Bounds without integrals for a particle on the 3-sphere

(a) A particle on the unit 3-sphere has H = −∇² + V with V = −cos θ − 2 cos³θ (ħ²/2m = 1), where θ is the angle from a pole. E₀ is its lowest energy. Enclose E₀ between the extremes of local energies.
(b) As in (a), with V = −cos θ − 6 cos³θ.

Bounds are rounded outwards (lower ones down, upper ones up). Gaps and percentages come from the rounded numbers as printed.

(a) The ground state has no node, so work among functions of θ alone. Here ∇²ψ = ψ″ + 2ψ′ cot θ, with weight sin²θ. With c = cos θ ∈ [−1, 1], V = −2c³ − c.

The positive function φ = exp(−∫W dθ) has the local energy U = Hφ/φ = V + div W − W², where div W = W′ + 2W cot θ. Barta's inequality gives E₀ ≥ inf U. If φ has finite energy, its energy is an average of U, so E₀ ≤ sup U too.

With W = a sin θ, U = −2c³ + a²c² + (3a − 1)c − a², and inf U is largest near a = 0.732. For W = (3/4) sin θ,
  div W = 9c/4 and W² = 9/16 − 9c²/16
  U = −2c³ + 9c²/16 + 5c/4 − 9/16
  U + 7/8 = −2c³ + 9c²/16 + 5c/4 + 5/16 = (c + 3/8)²(33/16 − 2c) + (23/1024 − c/64) ≥ 0
so E₀ ≥ −7/8 > −0.88.

The same form can make sup U small instead. For W = sin θ,
  div W = 3c and W² = 1 − c²
  U = −2c³ + c² + 2c − 1
  1/4 − U = 2c³ − c² − 2c + 5/4 = 2(c − 3/4)²(c + 1) + (1/8)(1 − c) ≥ 0
so E₀ ≤ 1/4 = 0.25. Here φ is smooth and bounded.

So −0.88 ≤ E₀ ≤ 0.25, a gap of 42% of the zero-point energy (2.67). Numerically (uncertified) E₀ ≈ −0.326. On the same scale the lower bound misses it by 21%, and the upper by 22%.

(b) With c = cos θ ∈ [−1, 1], V = −6c³ − c.

With W = (bc² + a) sin θ, U = b²c⁶ + (2ab − b²)c⁴ + (5b − 6)c³ + (a² − 2ab)c² + (3a − 2b − 1)c − a², and inf U is largest near a = 1.10 and b = 0.891. For W = (17c²/20 + 11/10) sin θ,
  div W = 17c³/4 + 8c/5 and W² = −289c⁶/400 − 459c⁴/400 + 33c²/50 + 121/100
  U = 289c⁶/400 + 459c⁴/400 − 7c³/4 − 33c²/50 + 3c/5 − 121/100
  U + 43/30 = (c + 2/5)²[(c − 4/5)²[(289/400)(c + 2/5)² + 18411/10000] + (49871/500000 − 288c/3125)] + (1/32)(c − 2/5)² + (1883/937500 − 47c/312500) ≥ 0
so E₀ ≥ −43/30 > −1.44.

The same form can make sup U small instead. For W = (4c²/3 + 1) sin θ,
  div W = 20c³/3 + c/3 and W² = −16c⁶/9 − 8c⁴/9 + 5c²/3 + 1
  U = 16c⁶/9 + 8c⁴/9 + 2c³/3 − 5c²/3 − 2c/3 − 1
  −U = (c + 1)(1 − c)[(1/9)(c + 3)² + 16c⁴/9 + 23c²/9] ≥ 0
so E₀ ≤ 0. Here φ is smooth and bounded.

So −1.44 ≤ E₀ ≤ 0.00, a gap of 25% of the zero-point energy (5.73). Numerically (uncertified) E₀ ≈ −1.274. On the same scale the lower bound misses it by 2.9%, and the upper by 22%.